12 repelling beads joined by 11 springs into a tree

Classical beads a to l move in three dimensions. Each of the springs ab, bc, cd, ck, cl, de, dh, ef, eg, hi, hj has the energy r²/2, and each of the 66 pairs of beads adds 1/r, r being their distance. Springs can cross. Enclose the lowest energy E₀.

Bounds are rounded outwards (lower ones down, upper ones up), the best c down, and energies in other dimensions up. Unless stated otherwise, gaps come from the printed bounds.

For any w > 0, 1/r ≥ m(w) − wr²/2 with m = (3/2)w^(1/3), and equality at w = 1/r³. Giving each pair a weight w leaves Σ m(w) plus a quadratic form in the positions, with the matrix Ω = L − L(w), where L is the springs' graph Laplacian and L(w) that of the weights. So Ω ⪰ 0 proves E₀ ≥ Σ m(w).

Equal weights. The degrees are 1, 2, 4, 3, 3, 1, 1, 3, 1, 1, 1, 1, and det(λ − L) = λ(λ − 1)³(λ − 2)(λ² − 4λ + 1)(λ² − 6λ + 3)(λ³ − 7λ² + 12λ − 2). Its lowest nonzero root, 0.1864, must cover the eigenvalue 12w of L(w), so w = 0.01553 (rounded down) and E₀ ≥ 24.69.

Paths. There are 11, 16, 17, 18, 4 pairs at graph distances D = 1, 2, 3, 4, 5. Try w = c/D³. By Cauchy–Schwarz a pair's r² is at most D times the sum of r² along a shortest path, so it loads each spring there by c/D², shared equally among such paths. The loads, divided by c, are
cd: 1 + 5/4 + 11/9 + 14/16 + 4/25 = 4.5072
de dh: 1 + 4/4 + 9/9 + 11/16 + 2/25 = 3.7675
bc: 1 + 4/4 + 5/9 + 6/16 + 4/25 = 3.0906
ck cl: 1 + 3/4 + 3/9 + 4/16 = 2.3333
ef eg hi hj: 1 + 2/4 + 2/9 + 5/16 + 1/25 = 2.0747
ab: 1 + 1/4 + 3/9 + 2/16 + 4/25 = 1.8683
Loads up to 1 keep Ω ⪰ 0, so c ≈ 0.2219. The unrounded c gives m ≈ 0.9081, 0.4540, 0.3027, 0.2270, 0.1816 and E₀ ≥ 27.21. Testing Ω directly allows c = 0.3386, for 31.32.

Free weights. E is convex in the Gram matrix of the beads, so its minimum in 11 dimensions is easy to find, and its unrounded distances give the best w, here rounded down.
pairs | D | r | w | m | r in 3D
ab | 1 | 1.205 | 0.571 | 1.2444 | 1.20
bc | 1 | 1.568 | 0.259 | 0.9561 | 1.57
cd | 1 | 1.927 | 0.139 | 0.7770 | 1.94
ck cl | 1 | 1.287 | 0.468 | 1.1646 | 1.28
de dh | 1 | 1.706 | 0.201 | 0.8787 | 1.71
ef eg hi hj | 1 | 1.260 | 0.5 | 1.1906 | 1.26
ac | 2 | 2.771 | 0.0469 | 0.5409 | 2.77
bd | 2 | 3.256 | 0.0289 | 0.4603 | 3.25
bk bl | 2 | 2.091 | 0.109 | 0.7165 | 2.09
ce ch | 2 | 3.225 | 0.0298 | 0.4650 | 3.25
df dg di dj | 2 | 2.751 | 0.048 | 0.5451 | 2.75
dk dl | 2 | 2.705 | 0.0505 | 0.5544 | 2.74
eh | 2 | 2.794 | 0.0458 | 0.5367 | 2.77
fg ij | 2 | 1.764 | 0.182 | 0.8501 | 1.76
kl | 2 | 1.961 | 0.132 | 0.7637 | 1.89
ad | 3 | 4.407 | 0.0116 | 0.3396 | 4.40
ak al | 3 | 3.108 | 0.0333 | 0.4826 | 3.10
be bh | 3 | 4.423 | 0.0115 | 0.3386 | 4.43
cf cg ci cj | 3 | 4.132 | 0.0141 | 0.3624 | 4.16
ei ej fh gh | 3 | 3.672 | 0.0201 | 0.4078 | 3.64–3.65
ek el hk hl | 3 | 3.870 | 0.0172 | 0.3872 | 3.57–4.24
ae ah | 4 | 5.499 | 0.00601 | 0.2727 | 5.50
bf bg bi bj | 4 | 5.240 | 0.00695 | 0.2863 | 5.07–5.43
fi fj gi gj | 4 | 4.436 | 0.0114 | 0.3376 | 4.21–4.58
fk fl gk gl ik il jk jl | 4 | 4.708 | 0.00958 | 0.3186 | 4.18–5.28
af ag ai aj | 5 | 6.254 | 0.00408 | 0.2397 | 6.00–6.52
Ω has the diagonal 0.276, 0.872, 2.503, 2.126, 1.631, 0.183, 0.183, 1.631, 0.183, 0.183, 0.134, 0.134, and exact elimination finds only the positive pivots 0.276, 0.204, 0.312, 0.502, 0.920, 0.002, 0.001, 0.06, 0.0006, 0.0005, 0.001. So E₀ ≥ 34.640. Weights of 14 digits (0.02 s) give 34.662, and with the best of 150 descents in 3D,
34.662 ≤ E₀ ≤ 34.704.

Relative to the upper bound, the gap is 29% with equal weights, 22% with paths, 9.8% with the best c and 0.12% with free weights. The relaxed optimum spans 6 dimensions (numerically), with Σx² = 50.2, 22.0, 4.15, 1.92, 1.56, 1.56 along its principal axes. The trial has Σx² = 51.0, 23.5, 7.40. Of the gap, from unrounded values, 0.3% is the quadratic form Ω, and the tangents lose 99.7%, led by the rows of fk (54.4%), ek (28.3%) and fi (5.5%). The best energies found in 1D (41.943) and in 2D (34.951) obey the same bound.